Ground-state bootstrap of two coupled Kerr oscillators and one linear mode with two-photon driving

Bosonic modes a, b and c have, with no cut-off on the number of quanta,
  H = a†²a² + a†a − 0.25(a†² + a²) + 0.5b†²b² + b†b − 0.25(b†² + b²) + 4c†c − 0.25(a†b + b†a) + (a†c + c†a).
Bound its lowest eigenvalue E₀ on both sides.

Bounds, including derived ones, are rounded outwards (lower ones down, upper ones up). Widths and growth factors come from the printed numbers, and keep two significant digits.

Means are taken in a ground state, averaged over (a, b, c) → (−a, −b, −c) and complex conjugation, so they are real. The equations of motion are
  [a, H] = 2a†a² − 0.5a† + a − 0.25b + c
  [b, H] = b†b² − 0.25a − 0.5b† + b
  [c, H] = a + 4c
Stationarity, ⟨[O, H]⟩ = 0, gives
  O = a²: 4⟨a†a³⟩ + 4⟨a²⟩ − ⟨a†a⟩ − 0.5⟨ab⟩ + 2⟨ac⟩ − 0.5 = 0
  O = a†b: −2⟨a†b†a²⟩ + ⟨b†²ab⟩ − 0.25⟨a†a⟩ + 0.25⟨b†b⟩ − ⟨c†b⟩ = 0
  O = ab: 2⟨a†a²b⟩ + ⟨b†ab²⟩ − 0.25⟨a²⟩ + 2⟨ab⟩ − ⟨b†a⟩ − 0.25⟨b²⟩ + ⟨bc⟩ = 0
  O = b²: 2⟨b†b³⟩ − 0.5⟨ab⟩ + 3⟨b²⟩ − ⟨b†b⟩ − 0.5 = 0
  O = c²: 2⟨ac⟩ + 8⟨c²⟩ = 0
No operator lowers the ground energy, so ⟨O†[H, O]⟩ ≥ 0:
  O = a: −2⟨a†²a²⟩ + 0.5⟨a²⟩ − ⟨a†a⟩ + 0.25⟨b†a⟩ − ⟨c†a⟩ ≥ 0
  O = a†: 2⟨a†²a²⟩ − 0.5⟨a²⟩ + 5⟨a†a⟩ − 0.25⟨b†a⟩ + ⟨c†a⟩ + 1 ≥ 0
  O = b: −⟨b†²b²⟩ + 0.25⟨b†a⟩ + 0.5⟨b²⟩ − ⟨b†b⟩ ≥ 0
  O = b†: ⟨b†²b²⟩ − 0.25⟨b†a⟩ − 0.5⟨b²⟩ + 3⟨b†b⟩ + 1 ≥ 0
  O = a†a: ⟨a²⟩ + 0.25⟨b†a⟩ − ⟨c†a⟩ ≥ 0
  O = a†b: 2⟨a†²b†a²b⟩ − ⟨a†b†²ab²⟩ + 0.25⟨a†b†a²⟩ − 0.5⟨b†a²b⟩ + 0.5⟨a†ab²⟩ + 4⟨a†b†ab⟩ − 0.25⟨b†²ab⟩ + ⟨b†c†ab⟩ − ⟨b†²b²⟩ + 0.25⟨b†a⟩ + 0.5⟨b²⟩ ≥ 0

For a short certificate, H equals −0.083 + Σ v†Gv, where the positive pivots of G's Gaussian elimination show that it is a sum of squares:
  v = (b², a², 1), G = [0.5, 0, −0.0914; 0, 1, −0.15033; −0.0914, −0.15033, 0.0402361], pivots ≈ 0.50, 1.0, 9.3×10⁻⁴
    v†Gv = a†²a² + 0.5b†²b² − 0.15033(a†² + a²) − 0.0914(b†² + b²) + 0.0402361
  v = (c, c†, b, a, b†, a†), G = [3.9992061, 0, 0.0015, 1.003, −0.0029, −0.0202; 0, 0.0007939, 0.0029, 0.0202, −0.0015, −0.003; 0.0015, 0.0029, 0.97247, −0.2562, −0.1586, −0.00921; 1.003, 0.0202, −0.2562, 0.98556, 0.00921, −0.09967; −0.0029, −0.0015, −0.1586, 0.00921, 0.02753, 0.0062; −0.0202, −0.003, −0.00921, −0.09967, 0.0062, 0.01444], pivots ≈ 4.0, 7.9×10⁻⁴, 0.96, 0.11, 1.3×10⁻⁴, 4.8×10⁻⁵
    v†Gv = −0.09967(a†² + a²) + a†a − 0.25(a†b + b†a) + (a†c + c†a) − 0.1586(b†² + b²) + b†b + 4c†c + 0.0427639
So E₀ ≥ −0.083.

By themselves, squares O†O with O above weight 2 add nothing, since their leading terms can't cancel. They count in the rows that impose both ⟨O†O⟩ ≥ 0 and ⟨O†[H, O]⟩ ≥ 0. The weights are 1 for a and b and 2 for c. The table has the least and greatest ⟨H⟩ that the constraints allow, for all O up to a weight, from exactly checked semidefinite duals. The width between them is relative to 0.0810, the best upper bound's gain over the best coherent state, whose energy is about 0.

constraints | free moments | lower | upper | width | seconds
squares only | 31 | −0.08169 | none | — | 0.05
both, weight 2 | 44 | −0.08169 | −0.0768 | 0.060 | 0.1
both, weight 3 | 143 | −0.08099679 | −0.0809865 | 1.3×10⁻⁴ | 3
both, weight 4 | 353 | −0.0809961568 | −0.0809961565 | 3.7×10⁻⁹ | 67

A trial state with 18 oscillator states a mode gives E₀ ≤ −0.0809961567. With constraints left out at weight 3, each bound's distance from the opposite end of the best interval, [−0.0809961568, −0.0809961567], grows by the factor in brackets:

restriction | lower | upper
O above weight 2 only annihilates | −0.08156 (×890) | −0.0770 (×410)
O above weight 2 has at most one creation operator | −0.0810006 (×7.0) | −0.08070 (×31)
no O above weight 2 mixes modes | −0.081009 (×20) | −0.08079 (×21)
⟨O†[H, O]⟩ ≥ 0 only to weight 2, stationarity kept | −0.0809999 (×5.9) | −0.0796 (×140)
⟨O†O⟩ only to weight 2 | −0.08153 (×840) | −0.08083 (×17)

With ⟨H⟩ at most the trial state's energy, the constraints bound other means, beside uncertified values.

mean of | certified at weight 3 | an optimum with squares only
a†a | [0.02488, 0.02489] | 0.025
b†b | [0.03361, 0.03363] | 0.035
c†c | [0.001190, 0.001192] | 0.0012
a†²a² | [0.02203, 0.02204] | 0.023
a†² + a² | [0.29656, 0.29657] | 0.30
a†b + b†a | [0.03170, 0.03171] | 0.033
a†b† + ab | [0.09929, 0.09931] | 0.10
a†b†ab | [0.003125, 0.003129] | 0.0049

The vacuum gives E₀ ≤ 0. On the Fock states |0, 0, 0⟩, |0, 2, 0⟩, |1, 0, 1⟩, |1, 1, 0⟩, |2, 0, 0⟩,
  H = [0, −0.25√2, 0, 0, −0.25√2; −0.25√2, 3, 0, −0.25√2, 0; 0, 0, 5, 0, √2; 0, −0.25√2, 0, 2, −0.25√2; −0.25√2, 0, √2, −0.25√2, 4],
and the vector (1, 0.12, −0.03, 0.04, 0.1) gives E₀ ≤ −0.0772. The ratio ⟨a†²a²⟩/⟨a†a⟩² is in [35.560, 35.605], so the quanta are bunched. The variance of i(a† − a) is in [0.7531, 0.7533], below the vacuum's 1. The covariance of a†a and b†b is positive, in [0.002287, 0.002293].